Bosons at fillings 2/3, 2 and 6 of the lowest Landau level, with V₀ = 1, V₄ = 0.3 and V₆ = 0.3

Spinless bosons on the infinite plane are confined to the lowest Landau level, with ν particles per flux quantum. A pair with relative angular momentum m costs Vₘ, with V₀ = 1, V₄ = 0.3 and V₆ = 0.3, and all others zero. We bound e, the least energy per particle, in this projected model.

Bounds are rounded outwards: lower ones down, and upper ones (the trial states' energies) up. Gaps and percentages come from the printed numbers.

The guiding centres Rⱼ have a structure factor s = ⟨|Σⱼ exp(ik·Rⱼ)|²⟩/N ≥ 0, averaged over angles and without the mean density's peak. Write x = k² and [f] = ∫s f exp(−x/2) dx. A particle has on average aₘ = 2ν − 2(−1)ᵐ + [Lₘ] ≥ 0 partners of relative angular momentum m, with Laguerre's Lₘ(x). The statistics make aₘ = 0 for odd m. With U = L₀ + 0.3L₄ + 0.3L₆ = 8/5 − 3x + (63/20)x² − (6/5)x³ + (1/5)x⁴ − (3/200)x⁵ + (1/2400)x⁶, e = ½ΣVₘaₘ = 1.6ν − 1.6 + [U]/2. Since s ≥ 0, any W ≤ U has [W] ≤ [U]. A certificate is a W whose moment the constraints bound from below. Interval arithmetic proves each inequality for all x > 0.

ν = 2/3. No short certificate was found that gains much.

ν = 2.
W = 0.19L₁ − 0.15L₃ − 0.18L₅ + 0.1L₆ = −0.04 + 0.56x − 0.75x²/2 − 0.05x³/6 + 0.6x⁴/24 − 0.42x⁵/120 + 0.1x⁶/720 ≤ U

x | 0.5 | 1 | 2 | 4 | 6.4 | 10 | 13.7
U | 0.750 | 0.735 | 1.347 | 0.747 | −0.033 | 3.267 | 27.29
W | 0.147 | 0.158 | −0.190 | −0.948 | −0.094 | −1.384 | 25.66

So [W] = 0.48 + 0.08ν + 0.1a₆, and e ≥ 1.6 + 0.32 = 1.92.

ν = 6.
W = 0.16L₁ − 0.13L₃ − 0.17L₅ + 0.07L₆ = −0.07 + 0.66x − 1.04x²/2 + 0.43x³/6 + 0.2x⁴/24 − 0.25x⁵/120 + 0.07x⁶/720 ≤ U

x | 0.5 | 1 | 2 | 4 | 6.2 | 13.3
U | 0.750 | 0.735 | 1.347 | 0.747 | −0.134 | 17.59
W | 0.139 | 0.148 | −0.184 | −0.765 | −0.137 | 17.20

So [W] = 0.42 + 0.14ν + 0.07a₆, and e ≥ 8 + 0.63 = 8.63.

From above, a condensate with one vortex in each cell of area 2π has e = νΣU(G²) exp(−G²/2), over all reciprocal vectors. The triangular lattice's first shells, of six each, have G² = 4π/√3 times 1, 3 and 4, where U = 0.7498, 4969 and 55240. The table sums all shells, unrounded. Laughlin's 1/p state has aₘ = 0 for m < p, so its energy is at most the largest that the constraints then allow.

State | ν = 2/3 | ν = 2 | ν = 6
triangular vortex lattice | 1.64 | 4.90 | 14.68
square vortex lattice | 1.34 | 4.01 | 12.03
domains of Laughlin's 1/2 and a vortex lattice | 1.39 (lattice at ν = 3/4) | 4.39 (lattice at ν = 9/4) | –

Optimized lower bounds follow, first from the pair constraints up to a given m, and last with one group of them left out.

Constraints | ν = 2/3 | ν = 2 | ν = 6 | Time
m ≤ 6 | 0 | 1.97 | 8.64 | 0.03 s
m ≤ 7 | 0 | 1.97 | 8.64 | 0.03 s
m ≤ 11 | 0.08 | 2.48 | 9.84 | 0.05 s
m ≤ 15 | 0.14 | 2.51 | 9.89 | 0.08 s
m ≤ 19 | 0.14 | 2.55 | 9.97 | 0.08 s
m ≤ 19 without the statistics' zeros | 0 | 1.51 | 7.66 | –
m ≤ 19 without aₘ ≥ 0 | −0.11 | 2.37 | 9.80 | –

With gaps relative to the best trial energy:
At ν = 2/3, 0.14 ≤ e ≤ 1.34 (90%).
At ν = 2, 2.55 ≤ e ≤ 4.01 (36%).
At ν = 6, 9.97 ≤ e ≤ 12.03 (17%).

The first amplitudes at the relaxations' optima are uncertified, and 0 means under 0.0005.

m | 0 | 2 | 4 | 6
ν = 2/3: aₘ with pair constraints | 0 | 5.05 | 0.95 | 0
in the best trial state | 1.57 | 3.77 | 1.50 | 2.16
ν = 2: aₘ with pair constraints | 3.18 | 11.97 | 6.41 | 0
in the best trial state | 4.72 | 11.31 | 4.51 | 6.48
ν = 6: aₘ with pair constraints | 12.86 | 32.34 | 23.63 | 0
in the best trial state | 14.16 | 33.92 | 13.54 | 19.45